Is there a bond in the 6hσ state of CH⁶⁺?

An electron in ℝ³ has H = −½Δ − 6/r_A − 1/r_B in atomic units, with A and B fixed R apart. In ξ = (r_A+r_B)/R and η = (r_B−r_A)/R, the level that becomes 6h in the united atom, 6hσ, has axial angular momentum m = 0, no node in ξ and 5 nodes in η. With its energy E(R), does W = E + 6/R have a well, or dip under its limit at infinite R?

Bounds are rounded outwards (lower ones down, upper ones up), with the well's depth rounded down and distances after "good to" up. The percentage comes from the printed numbers.

The levels 1sσ, 2pσ, … differ only in η nodes and never cross. At large R the first 5 go to A's n = 1 to 5, so 6hσ ends at −1/2 on B (in a tie B's state is lower, as it feels the larger neighbour), with n = 1 and parabolic numbers n₁ = 0, n₂ = 0. There W ≈ −1/2 − 81/R⁴ (uncertified), which attracts at long range through the induced dipole.

With E = −2p²/R², 2r_Ar_B(H−E) is the sum of X = −∂(ξ²−1)∂ + p²(ξ²−1) − 7Rξ on ξ > 1 and Y = −∂(1−η²)∂ + p²(1−η²) − 5Rη on |η| < 1. X's lowest eigenvalue α and Y's sixth β grow with p and cancel at the level, so 6hσ lies above a trial energy exactly when α + β > 0 there. On Laguerre and Legendre series, X and Y are diagonal plus a sum of squares. Dropping the squares beyond a cut gives exact floors under α and β, and zeroing the coefficients beyond it gives ceilings.
An uncertified scan of the curve suggests three distances, and their energies the trial value W = −0.50015, where p² = 3R + 0.250075R²:
R = 20, p² ≈ 160.03: α ≥ −120 and β ≥ 121, so α + β ≥ 1.
R = 25, p² ≈ 231.30: α ≤ −149.760 and β ≤ 149.758, so α + β ≤ −0.002.
R = 30, p² ≈ 315.07: α ≥ −179.799 and β ≥ 179.801, so α + β ≥ 0.002.
So W is under −0.50015 at 25 but above it at 20 and 30, and has a minimum between. Shorter cuts at N Laguerre and L Legendre terms show how many that takes:
N | L | W(20) ≥ | W(25) ≤ | W(30) ≥ | well? | time
2 | 11 | −1.72611 | −0.29496 | −7.89918 | undecided | 10 ms
2 | 13 | −0.95247 | −0.38577 | −4.23626 | undecided | 10 ms
2 | 15 | −0.50480 | −0.46170 | −1.59029 | undecided | 10 ms
2 | 17 | −0.50266 | −0.50013 | −0.60716 | undecided | 10 ms
2 | 19 | −0.48918 | −0.50013 | −0.50203 | undecided | 10 ms
3 | 21 | −0.48691 | −0.50021 | −0.50011 | yes | 10 ms

Closer triples narrow it. W(22) is at least 0.0034 under W(21) and 5.8×10⁻⁵ under W(23). W(21.4) is at least 0.0015 under W(21.2) and 1.4×10⁻⁵ under W(21.6). W(21.38) is at least 3.6×10⁻⁵ under W(21.36) and 9.7×10⁻⁷ under W(21.4). So a minimum lies within 0.02 of 21.38, where W ≤ −0.500397.

Here are more enclosures along 6hσ. The kinetic energy T, and W's slope, which the virial theorem gives as −(W+T)/R from unrounded values, are uncertified.
R | E | W + 1/2 | T | slope
13 | [−0.848, −0.847] | [0.113, 0.115] | 0.642 | −0.020
17 | [−0.8039, −0.8038] | [0.0490, 0.0492] | 0.682 | −0.014
22 | [−0.773082, −0.773081] | [−0.000355, −0.000353] | 0.499 | 6.6×10⁻⁵
27 | [−0.722377, −0.722376] | [−0.000155, −0.000153] | 0.500 | 2.3×10⁻⁵
34 | [−0.676532, −0.676531] | [−0.000062, −0.000060] | 0.500 | 7.2×10⁻⁶
53 | [−0.613218, −0.613217] | [−0.000011, −0.000009] | 0.500 | 7.8×10⁻⁷
60 | [−0.600007, −0.600006] | [−0.000007, −0.000006] | 0.500 | 4×10⁻⁷

To cover the gaps between these points, note that the product RE falls as R grows, with slope −T. So a floor under E at R keeps W ≥ −0.5007 inwards as far as (RE + 6)/(−0.5007):
E(60) ≥ −0.60001 gives RW ≥ −30.0006, good to 59.918.
E(59.918) ≥ −0.60015 gives RW ≥ −29.9597877, good to 59.836.
E(59.836) ≥ −0.60029 gives RW ≥ −29.91895244, good to 59.755.
E(59.755) ≥ −0.60042 gives RW ≥ −29.8780971, good to 59.673.
E(59.673) ≥ −0.60056 gives RW ≥ −29.83721688, good to 59.592.
E(59.592) ≥ −0.6007 gives RW ≥ −29.7969144, good to 59.511.
E(59.511) ≥ −0.60083 gives RW ≥ −29.75599413, good to 59.429.
E(59.429) ≥ −0.60097 gives RW ≥ −29.71504613, good to 59.348.
E(59.348) ≥ −0.60111 gives RW ≥ −29.67467628, good to 59.267.
E(59.267) ≥ −0.60125 gives RW ≥ −29.63428375, good to 59.186.
In all, 927 steps reach 0, the shortest 0.012 long at R = 21.5.

So the least W for R ≤ 60 is in [−0.5007, −0.500397], a gap of 76% of the depth 0.000397 that comes next. 6hσ is bound by at least 0.000397 hartree (0.010 eV) against −1/2. Multiplying both charges by t, at R/t, multiplies E by t² and the repulsion by t³, so it stays bound for t < 1 + 0.000397×21.38/6, which is at least 1.0014.